Strictly correlated electrons in Y⁴⁺ 1s² (2s,2p)⁸ (3s,3p)⁸ 3d¹⁰ (4s,4p)⁷

In the continuum and atomic units, Y⁴⁺ is given a spherical model density ρ by Slater's rules, with ζ rounded to two decimals. Each shell's radial distribution is ∝ r²ⁿ exp(−2ζr): 1s² has n = 1, ζ = 39 − 0.3 = 38.7; (2s,2p)⁸ has n = 2, ζ = (39 − 7·0.35 − 2·0.85)/2 → 17.43; (3s,3p)⁸ has n = 3, ζ = (39 − 7·0.35 − 8·0.85 − 2)/3 → 9.25; 3d¹⁰ has n = 3, ζ = (39 − 9·0.35 − 18)/3 → 5.95; (4s,4p)⁷ has n = 3.7, ζ = (39 − 6·0.35 − 18·0.85 − 10)/3.7 → 3.14. Pairs at distance d repel with w = 1/d. V is the least mean repulsion of any plan, a joint distribution of the 35 positions with density ρ.

Bounds on V are rounded outwards (lower ones down, upper ones up), and percentages come from the printed numbers unless stated otherwise. Lieb and Oxford's integral is replaced by an upper bound.

Per electron, the shells have
shell | ⟨1/r⟩ | ⟨r⟩ | ⟨r²⟩ | mean 1/d with itself and later shells
1s | 38.7 | 0.0388 | 0.00200 | 24.19, 8.522, 3.083, 1.983, 0.8486
2sp | 8.71 | 0.143 | 0.0247 | 6.332, 3.017, 1.975, 0.8486
3sp | 3.08 | 0.378 | 0.164 | 2.388, 1.806, 0.8458
3d | 1.98 | 0.588 | 0.395 | 1.536, 0.8309
4sp | 0.849 | 1.34 | 2.00 | 0.6756
The Hartree energy is U = ½∬ρρ/d ≈ 2·24.19 + 16·8.522 + 16·3.083 + 20·1.983 + 14·0.8486 + 32·6.332 + 64·3.017 + 80·1.975 + 56·0.8486 + 32·2.388 + 80·1.806 + 56·0.8458 + 50·1.536 + 70·0.8309 + 24.5·0.6756 ≈ 1307. The unrounded terms give 1306.626, which is used below.

A first bound uses only ∫r²ρ ≈ 2·0.002003 + 8·0.02469 + 8·0.1636 + 10·0.3955 + 7·2.002 ≈ 19.48. As Σ_{i<j} d² = 35Σ|r_i|² − |Σr_i|², the mean d² of the 595 pairs is at most (1/17)·19.48 ≈ 1.146, and since w is falling and convex in d², V is at least 595 times w at that d²: V ≥ 555.

Lieb and Oxford's inequality gives V ≥ U − 1.68∫ρ^(4/3) ≥ U − 1.68·132.2 ≥ 1084.

Upper bounds. The mean number N(r) within r is 1, 2, … at r = 0.0332, 0.0559, 0.0779, 0.0970, 0.115, 0.132, 0.150, 0.170, 0.191, 0.216, 0.242, 0.270, 0.297, 0.324, 0.350, 0.376, 0.403, 0.429, 0.457, 0.486, 0.518, 0.551, 0.588, 0.629, 0.677, 0.732, 0.798, 0.878, 0.975, 1.09, 1.22, 1.37, 1.56, 1.83. Cut ρ into 3500 thin shells of equal weight, deal them into 100 equally likely configurations, optimize each one's angles and rotate it at random. Placing electrons at N(r) = t, 1 + t, 2 + t, … for 0 < t < 1 gives V ≤ 1124.35, the zigzag t, 2 − t, 2 + t, 4 − t, 4 + t, … gives 1122.65, and annealing the deal gives 1122.23 (47 s).

Lower bounds. Suppose w ≥ g = u(r) + u(r′) + Σ_{l≤L} K_l(r, r′) P_l(cos θ) at all radii and mutual angles θ, where each kernel K_l is positive semidefinite. Summed over all pairs and self-pairs, its term is a sum of squared multipole moments, which average at least those of ρ (zero for l > 0). So V ≥ 34∫ρu + ½∬ρρK₀ − ½Σ∫ρK_l(r, r). A semidefinite program finds g in 22 radial splines, and interval arithmetic checks it everywhere, lowering it slightly where needed. Gaps to the best plan are relative to U − V ≈ 184:
L | unknowns | V ≥ | gap | time | g at r = r′ = 0.42
0 | 253 | 862.62 | 141% | 11 s | 1.19
1 | 506 | 1068.55 | 29% | 18 s | 1.68 + 0.74 cos θ
2 | 759 | 1104.61 | 9.6% | 23 s | 1.84 + 0.98 cos θ + 0.34 P₂
3 | 1012 | 1118.16 | 2.2% | 23 s | 1.95 + 1.20 cos θ + 0.59 P₂ + 0.22 P₃
4 | 1265 | 1120.76 | 0.80% | 27 s | 1.99 + 1.28 cos θ + 0.70 P₂ + 0.31 P₃ + 0.09 P₄
6 | 1771 | 1121.23 | 0.54% | 36 s | 2.02 + 1.33 cos θ + 0.78 P₂ + 0.38 P₃ + 0.14 P₄ + 0.03 P₅
8 | 2277 | 1121.31 | 0.50% | 51 s | 2.02 + 1.33 cos θ + 0.78 P₂ + 0.38 P₃ + 0.14 P₄ + 0.03 P₅
Terms of g under 0.005 in size are left out.

So 1121.31 ≤ V ≤ 1122.23, and rounding outwards, −185.32 ≤ V − U ≤ −184.39. What follows is uncertified. In the best plan, multipole fluctuations account for 2% of the unrounded gap (l = 1), 3% (l = 2), 4% (l = 3), 4% (l = 4), 3% (l = 5) and 3% (l = 7). The rest is any other l, w − g on the plan's pairs, and discretization. The point-charge-plus-continuum model of V − U, −1.451∫ρ^(4/3) + 0.005317∫|∇ρ|²/ρ^(4/3) ≈ −191.51 + 6.94 = −184.57, lies inside that bracket.

The bound's derivative approximates the Kantorovich potential v = δV/δρ; a trap −v would balance the repulsion. The last three columns are averages over the best plan, for an electron at r and for the count within r:
r | N(r) | ρ | v − v(2.3) | r² × outward force | distance to nearest neighbour | count's variance
0.014 | 0.19 | 12650 | 133 | 0.05 | 0.069 | 0.2
0.024 | 0.58 | 6099 | 130 | 0.19 | 0.061 | 0.2
0.1 | 4.17 | 446 | 101 | 3.30 | 0.10 | 0.4
0.17 | 8.02 | 133 | 81.3 | 6.64 | 0.15 | 1.2
0.27 | 12.01 | 40 | 63.1 | 10.69 | 0.22 | 1.0
0.37 | 15.76 | 22 | 50.7 | 14.35 | 0.27 | 0.5
0.47 | 19.44 | 12 | 41.6 | 17.49 | 0.34 | 0.8
0.59 | 23.05 | 5.8 | 33.4 | 20.69 | 0.41 | 1.3
0.79 | 26.89 | 1.8 | 23.7 | 24.47 | 0.54 | 1.2
1.2 | 30.85 | 0.40 | 12.3 | 28.74 | 0.83 | 0.5
2 | 34.39 | 0.037 | 2.13 | 32.05 | 1.5 | 0.3
2.3 | 34.77 | 0.012 | 0 | 32.48 | 1.7 | 0.2

How closely the rounded series for g follow w at r = r′ = 0.42 (rounded and not yet lowered, they can slightly exceed it):
θ | w | L = 1 | L = 2 | L = 4 | L = 8
15° | 9.12 | 2.39 | 3.09 | 4.17 | 4.42
30° | 4.60 | 2.32 | 2.90 | 3.64 | 3.78
45° | 3.11 | 2.20 | 2.62 | 2.98 | 3.02
60° | 2.38 | 2.05 | 2.29 | 2.38 | 2.38
75° | 1.96 | 1.87 | 1.96 | 1.95 | 1.95
90° | 1.68 | 1.68 | 1.67 | 1.67 | 1.68
105° | 1.50 | 1.49 | 1.45 | 1.50 | 1.51
120° | 1.37 | 1.31 | 1.31 | 1.37 | 1.38
150° | 1.23 | 1.04 | 1.20 | 1.22 | 1.24
180° | 1.19 | 0.94 | 1.20 | 1.19 | 1.20

Each program's dual is a relaxed pair distribution. In any plan 35 + 2⟨Σ_{i<j} P_l(cos θ)⟩ is a mean square, but these distributions need to keep it nonnegative only for l ≤ L:
l | L = 1 | L = 2 | L = 4 | L = 8 | plan
1 | 0.3 | 0.2 | 0.2 | 0.3 | 0.2
2 | −543 | 1.5 | 1.0 | 0.9 | 1.4
3 | 83 | −540 | 2.1 | 3.0 | 2.4
4 | 453 | 392 | 14 | 13 | 12
5 | −23 | 8 | −154 | 27 | 26
6 | −290 | 382 | 234 | 93 | 80